Projector identities for a valence-bond solid on a graph of six sites and six bonds

H is a sum over bonds i–j of polynomials in x = Sᵢ·Sⱼ (ħ = 1). Enclose its lowest eigenvalue E₀ for
  (a) spins 1/2, 2, 1/2, 2, 1, 1, with 2x on 1–2, 2–3; x³ + 14x² + 65x on 2–4; x² + 6x on 4–5, 4–6; x² + 5x on 5–6
  (b) spins 1/2, 2, 1/2, 2, 1, 1, with 2x on 1–2, 2–3; x³ + 14x² + 62x on 2–4; x² + 3x on 4–5, 4–6; x² + 4x on 5–6
  (c) spins 1, 5/2, 1, 3/2, 1, 1, with 2x on 1–2, 2–3; 64x³ + 560x² + 1227x on 2–4; 2x² + 9x on 4–5, 4–6; x² + 4x on 5–6

Bounds are rounded outwards (lower ones down, upper ones up). Percentages come from the rounded numbers as printed.

(a) On a bond of total spin S, x = [S(S+1) − sᵢ(sᵢ+1) − sⱼ(sⱼ+1)]/2, which gives each term's whole spectrum:
bonds | S | x | term
1–2, 2–3 | 3/2, 5/2 | −3/2, 1 | −3, 2
2–4 | 0, 1, 2, 3, 4 | −6, −5, −3, 0, 4 | −102, −100, −96, 0, 548
4–5, 4–6 | 1, 2, 3 | −3, −1, 2 | −9, −5, 16
5–6 | 0, 1, 2 | −2, −1, 1 | −6, −4, 6
The least values give E₀ ≥ 2·(−3) − 102 + 2·(−9) − 6 = −132.

Following Affleck, Kennedy, Lieb and Tasaki, split each spin s into 2s spins ½, put m singlets on each bond, and symmetrize each site. A bond then has S ≤ sᵢ + sⱼ − m. Expanding this state in coherent states shows that its ⟨x⟩ is (sᵢ + 1)(sⱼ + 1) times the mean of Ωᵢ·Ωⱼ for unit vectors with the weight Π(1 − Ωᵢ·Ωⱼ)ᵐ. On a bond in no loop, that mean is −m/(m + 2). On a loop of L single bonds it is (u + uᴸ⁻¹)/(1 + 3uᴸ), with u = −1/3. In the valence-bond state,
  1–2, 2–3: m = 1 and S ≤ 3/2, so x = −3/2 and the term is −3
  2–4: m = 2 and S ≤ 2, so (x + 6)(x + 5)(x + 3) = x³ + 14x² + 63x + 90 vanishes and the term is −90 + 2x, with ⟨x⟩ = 3·3·(−1/2) = −9/2
  4–5, 4–6: m = 1 and S ≤ 2, so (x + 3)(x + 1) = x² + 4x + 3 vanishes and the term is −3 + 2x, with ⟨x⟩ = 2·3·(−1/4) = −3/2
  5–6: m = 1 and S ≤ 1, so (x + 2)(x + 1) = x² + 3x + 2 vanishes and the term is −2 + 2x, with ⟨x⟩ = 2·2·(−1/4) = −1
This gives ⟨H⟩ = 2·(−3) − 99 + 2·(−6) − 4 = −121.

Hence −132 ≤ E₀ ≤ −121, a gap of 24% of the combined range of the leftover multiples of x (46). Numerically (uncertified) E₀ ≈ −121.2364, so the lower bound has 98% of the slack.

(b) The spectra are
bonds | S | x | term
1–2, 2–3 | 3/2, 5/2 | −3/2, 1 | −3, 2
2–4 | 0, 1, 2, 3, 4 | −6, −5, −3, 0, 4 | −84, −85, −87, 0, 536
4–5, 4–6 | 1, 2, 3 | −3, −1, 2 | 0, −2, 10
5–6 | 0, 1, 2 | −2, −1, 1 | −4, −3, 5
The least values give E₀ ≥ 2·(−3) − 87 + 2·(−2) − 4 = −101.

In the valence-bond state,
  1–2, 2–3: m = 1 and S ≤ 3/2, so x = −3/2 and the term is −3
  2–4: m = 2 and S ≤ 2, so (x + 6)(x + 5)(x + 3) = x³ + 14x² + 63x + 90 vanishes and the term is −90 − x, with ⟨x⟩ = 3·3·(−1/2) = −9/2
  4–5, 4–6: m = 1 and S ≤ 2, so (x + 3)(x + 1) = x² + 4x + 3 vanishes and the term is −3 − x, with ⟨x⟩ = 2·3·(−1/4) = −3/2
  5–6: m = 1 and S ≤ 1, so (x + 2)(x + 1) = x² + 3x + 2 vanishes and the term is −2 + x, with ⟨x⟩ = 2·2·(−1/4) = −1
This gives ⟨H⟩ = 2·(−3) − 171/2 + 2·(−3/2) − 3 = −195/2 = −97.5.

Hence −101 ≤ E₀ ≤ −97.5, a gap of 15% of the combined range of the leftover multiples of x (23). Numerically E₀ ≈ −97.5858, so the lower bound has 98% of the slack.

(c) The spectra are
bonds | S | x | term
1–2, 2–3 | 3/2, 5/2, 7/2 | −7/2, −1, 5/2 | −7, −2, 5
2–4 | 1, 2, 3, 4 | −21/4, −13/4, −1/4, 15/4 | −1071/4, −1079/4, −1091/4, 63405/4
4–5, 4–6 | 1/2, 3/2, 5/2 | −5/2, −1, 3/2 | −10, −7, 18
5–6 | 0, 1, 2 | −2, −1, 1 | −4, −3, 5
The least values give E₀ ≥ 2·(−7) − 1091/4 + 2·(−10) − 4 = −1243/4 = −310.75.

In the valence-bond state,
  1–2, 2–3: m = 2 and S ≤ 3/2, so x = −7/2 and the term is −7
  2–4: m = 1 and S ≤ 3, so (4x + 21)(4x + 13)(4x + 1) = 64x³ + 560x² + 1228x + 273 vanishes and the term is −273 − x, with ⟨x⟩ = (5/2)·(7/2)·(−1/3) = −35/12
  4–5, 4–6: m = 1 and S ≤ 3/2, so (2x + 5)(x + 1) = 2x² + 7x + 5 vanishes and the term is −5 + 2x, with ⟨x⟩ = 2·(5/2)·(−1/4) = −5/4
  5–6: m = 1 and S ≤ 1, so (x + 2)(x + 1) = x² + 3x + 2 vanishes and the term is −2 + x, with ⟨x⟩ = 2·2·(−1/4) = −1
This gives ⟨H⟩ = 2·(−7) − 3241/12 + 2·(−15/2) − 3 = −3625/12 ≤ −302.0833.

Hence −310.75 ≤ E₀ ≤ −302.0833, a gap of 31% of the combined range of the leftover multiples of x (28). Numerically E₀ ≈ −302.2482, so the lower bound has 98% of the slack.